Stretching zero-point energy of chloroalumane

Consider the 3 bonds of chloroalumane (SMILES [AlH2][Cl]), leaving out all other motion: 1 is Al–Cl (2.107 Å, a = 1.43 Å⁻¹); 2 and 3 are Al–H (1.568 Å, a = 1.35 Å⁻¹). With Δrᵢ a bond's extension and aᵢ its Morse parameter, let xᵢ = aᵢΔrᵢ ∈ ℝ, pᵢ = −i∂/∂xᵢ and yᵢ = 1 − exp(−xᵢ). Wilson's kinetic matrix and B3LYP/def2-TZVPP force constants, rounded and without couplings under 0.4%, give symmetric matrices g and f. In cm⁻¹, H = p·gp + y·fy, with

p·gp = 2.26p₁² + 31.6(p₂² + p₃²) − 1.1(p₁p₂ + p₁p₃) − 1.3p₂p₃,
y·fy = 30800y₁² + 30900(y₂² + y₃²) + 1300(y₁y₂ + y₁y₃) + 800y₂y₃.

Bound its lowest eigenvalue E. All claims are about this model, not about experiment.

Bounds, including any figure marked "at least", are rounded outwards (lower ones down, upper ones up); within lower bounds, ε and d·η/2 are rounded up, and the bonds' energies down, while the full N is shrunk slightly. The percentages below come from the printed numbers.

Uncoupled, each bond would be a Morse oscillator with energy √(gᵢᵢfᵢᵢ) − gᵢᵢ/4, in all 263.268 + 2·980.250 = 2223.768. Since |2gᵢⱼpᵢpⱼ| ≤ ε(gᵢᵢpᵢ² + gⱼⱼpⱼ²) for ε = |gᵢⱼ|/√(gᵢᵢgⱼⱼ), and likewise for f, paying for the cross terms leaves the shares (0.868, 0.913, 0.913) of the gᵢᵢ and (0.956, 0.965, 0.965) of the fᵢᵢ. So E ≥ 239.84 + 2·920.3 = 2080.44, and with one quantum in bond 1 the next level is at least 2557.19.

Completing a square with any vector field F(x) gives p·gp ≥ div F − F·g⁻¹F. Take F = N(y − η) for a matrix N with diagonal d, so that div F = Σdᵢ(1 − yᵢ), and put η = f⁻¹d/2. What remains is a quadratic form, and

E ≥ tr N − d·η/2 whenever f − Nᵀg⁻¹N ⪰ 0.

For N = diag(240.6, 970.8, 970.8) that matrix has the pivots 4960, 639, 1.12, and E ≥ 2182.2 − 15.39. The choice N = √(gf) makes the matrix vanish. Its trace is half the sum of the harmonic frequencies 525.4, 1967.6, 1983.6, which before their rounding is at least 2238.2889. It has d = (262.60, 987.85, 987.85) and η = (0.00360, 0.0157, 0.0157), whose unrounded values give d·η/2 ≤ 15.9874. A rounded version that passes the test exactly is N = [262.59, −12.63, −12.63; 2.55, 987.84, −3.93; 2.55, −3.93, 987.84], which gives 2222.282.

From above, take the product of exp(−bᵢ(1 − mᵢ)xᵢ + bᵢyᵢ), with b = (116.7, 31.27, 31.27) and means ⟨y⟩ = m = (0.00362, 0.0157, 0.0157). Its energy is 1104.01 (kinetic) + 1104.14 (variances) + 15.98 (m·fm). Ritz's method multiplies it by polynomials in y. Each distance below is to the best opposite bound, 2222.306522 or 2222.306537, relative to the anharmonic correction 15.9874.

method | bound | distance | time
N diagonal | ≥ 2166.81 | 347% | 20 ms
N full (9 entries) | ≥ 2222.3015 | 0.032% | 2 ms
degree 0 (1 function) | ≤ 2224.2 | 12% | 20 ms
degree 2 (10 functions) | ≤ 2222.331 | 0.15% | 20 ms
degree 4 (35 functions) | ≤ 2222.30666 | 0.00086% | 20 ms
degree 6 (84 functions) | ≤ 2222.306537 | 9.4×10⁻⁵% | 20 ms

Temple's inequality, with the variance 0.004528 at degree 6 and the next level's bound 2557.19, gives E ≥ 2222.306522. That beats the full N. So 2222.306522 ≤ E ≤ 2222.306537 for chloroalumane, and the uncoupled value is too high by at least 1.4.

Forcing some entries of N to zero, and maximizing its trace again, shows what the 2 kinds of pair with the largest |NᵢⱼNⱼᵢ| are worth; the loss is the fall in the lower bound. Couplings are relative to the geometric mean of the diagonal, and the correlation of the y's is the Ritz state's.

pairs | bonds | in g | in f | correlation | loss
(1,2) (1,3) | Al–Cl, Al–H | −0.065 | 0.021 | −0.035 | 33
(2,3) | Al–H, Al–H | −0.021 | 0.013 | −0.016 | 7.6

For other masses, recalculate the full N, and the Ritz value at degree 6 with b and m adapted to the new g. A deuteron on bond 2 makes g₂₂ = 16.37 and 1948.5819 ≤ E ≤ 1948.5879.

Gaps and ratios use the printed bounds unless stated. Intermediate decimals and uncertified values are each rounded from full precision. The final lower bound is from Temple's inequality. The rounded N that is printed proves less.